A dilute three-dimensional Bose gas with one repulsive step

Spinless bosons fill space, with ħ = mass = 1 and a pair potential v(r) that is 9 up to r = 1 and 0 beyond. We bound the ground-state energy per particle, e, in the thermodynamic limit, at the densities n = 0.00001, n = 2×10⁻⁸, n = 10⁻¹² and n = 2×10⁻¹⁷.

Bounds on e are rounded outwards (lower ones down, upper ones up), and the gaps between them come from the printed numbers. Each k² is rounded down.

Solve ∇²f = vf outwards, with sinh(κr)/r and cosh(κr)/r, κ = √v: κ = 3 gives f′/f = 2.01491 at r = 1. Matching 1 − a/r gives the scattering length a = 2.01491/3.01491 = 0.66832. Energies marked * are in units of the dilute limit, 2πna. The mean field would give e* ≤ 4.489.

Dyson's lemma. If −∇²f + vf = k²f has f > 0 and f′ ≥ 0 up to R, then integrating along rays in the other particles' Voronoi cells gives H ≥ k²X/2, where X counts the particles with a neighbour within R. The others form a packing, so their share is at most √2/(nR³) (Hales), and e ≥ k²(1 − share)/2.

From above, take such an f with f′(b) just above 0, scaled to 1 from b on. Its product over pairs has e = (n/2)∫g(v − ½∇²ln f) (Jackson–Feenberg). The bracket is nonnegative, and as f ≤ 1 the pair distribution obeys g ≤ f²/(1 − h)², with h = n∫(1 − f²). So e ≤ e₂/(1 − h)², where e₂ = (n/2)∫(f′² + vf²).

Quantity | n = 0.00001 | n = 2×10⁻⁸ | n = 10⁻¹² | n = 2×10⁻¹⁷
na³ | 2.99×10⁻⁶ | 5.97×10⁻⁹ | 2.99×10⁻¹³ | 5.97×10⁻¹⁸
R | 66 | 530 | 15000 | 550000
k² | 0.0000071 | 1.34×10⁻⁸ | 5.94×10⁻¹³ | 1.2×10⁻¹⁷
packed share | 0.492 | 0.475 | 0.419 | 0.425
e* ≥ | 0.0429 | 0.0418 | 0.0410 | 0.0410
b | 20 | 200 | 5000 | 200000
h | 0.006842 | 0.00135 | 0.0000421 | 1.35×10⁻⁶
e₂* | 1.041501 | 1.0040 | 1.0002 | 1.0000
e* ≤ | 1.0560 | 1.0068 | 1.0003 | 1.0001

Cells (Lieb–Yngvason). In Neumann cells of side ℓ, keep a share η of the kinetic energy, with gap Δ = ηπ²/(2ℓ²), and turn the rest into UX, with U = (1 − η)k²/2. In the constant state |0⟩ of p particles, let q be the chance that a pair is within R, and q₀ ≤ 1 its value without walls. Then ⟨X⟩ ≥ x = p(q/q₀)(1 − (1 − q₀)^(p−1)), and counting pairs gives ⟨X²⟩/⟨X⟩ ≤ w = min(p, p(p − 1)q[2 + (p − 2)(4q₀ + (p − 3)q)]/x). Since X ≥ X|0⟩⟨0|X/⟨X⟩, the cell's energy Eₚ is at least the smaller root of E² − (Δ + Uw)E + ΔUx, and E₁ = 0. If Eₚ ≥ μp − c up to a p at which Eₚ ≥ μp, superadditivity extends that to all p, and e ≥ μ − c/(nℓ³). The tables show a few p, and their x, w and Eₚ* use unrounded inputs.

n = 0.00001: ℓ = 67, R = 22, k² = 0.000199 and η = 0.41 give Δ* = 10.7, U* = 1.40 and q = 0.09941. Take μ* = 0.3644.
p | 2 | 6 | 10
x | 0.1988 | 2.220 | 5.123
w | 2.000 | 6.000 | 10.00
Eₚ* | 0.2242 | 1.938 | 3.649
Eₚ* − μ*p | −0.5046 | −0.2484 | 0.005
The worst of all p ≤ 10 is p = 2, so e* ≥ 0.3644 − 0.5046/3.00763, which certifies 0.196.

n = 2×10⁻⁸: ℓ = 630, R = 130, k² = 9.21×10⁻⁷ and η = 0.24 give Δ* = 35.5, U* = 4.17 and q = 0.02885. Take μ* = 0.6882.
p | 2 | 5 | 10 | 14
x | 0.05769 | 0.5458 | 2.245 | 4.234
w | 2.000 | 2.764 | 5.543 | 9.393
Eₚ* | 0.1956 | 1.786 | 6.360 | 9.639
Eₚ* − μ*p | −1.1808 | −1.655 | −0.522 | 0.0042
The worst of all p ≤ 14 is p = 5, so e* ≥ 0.6882 − 1.655/5.00094, which certifies 0.357.

n = 10⁻¹²: ℓ = 27000, R = 2800, k² = 9.13×10⁻¹¹ and η = 0.12 give Δ* = 193, U* = 9.57 and q = 0.004146. Take μ* = 1.2383.
p | 2 | 9 | 19 | 39 | 59
x | 0.008291 | 0.2936 | 1.363 | 5.641 | 12.45
w | 2.000 | 2.343 | 3.584 | 8.945 | 18.57
Eₚ* | 0.072205 | 2.5476 | 11.674 | 44.522 | 78.861
Eₚ* − μ*p | −2.404395 | −8.5971 | −11.8537 | −3.7717 | 5.8013
The worst of all p ≤ 59 is p = 19, so e* ≥ 1.2383 − 11.8537/19.683, which certifies 0.636.

n = 2×10⁻¹⁷: ℓ = 1.5×10⁶, R = 78000, k² = 4.22×10⁻¹⁵ and η = 0.046 give Δ* = 1200, U* = 24.0 and q = 0.0005551. Take μ* = 1.631.
p | 2 | 33 | 67 | 169 | 270
x | 0.001110 | 0.5809 | 2.408 | 15.01 | 37.30
w | 2.000 | 2.613 | 4.548 | 18.67 | 45.79
Eₚ* | 0.02559 | 13.37 | 55.25 | 327.0 | 652.3
Eₚ* − μ*p | −3.23641 | −40.453 | −54.027 | 51.361 | 211.93
The worst of all p ≤ 270 is p = 67, so e* ≥ 1.631 − 54.027/67.5, which certifies 0.830.

Result | n = 0.00001 | n = 2×10⁻⁸ | n = 10⁻¹² | n = 2×10⁻¹⁷
e* ≥, cells reoptimized for Temple's Ux(Δ − Uw)/(Δ − Ux) | 0.170 | 0.316 | 0.627 | 0.828
best gap/upper bound | 81% | 65% | 36% | 17%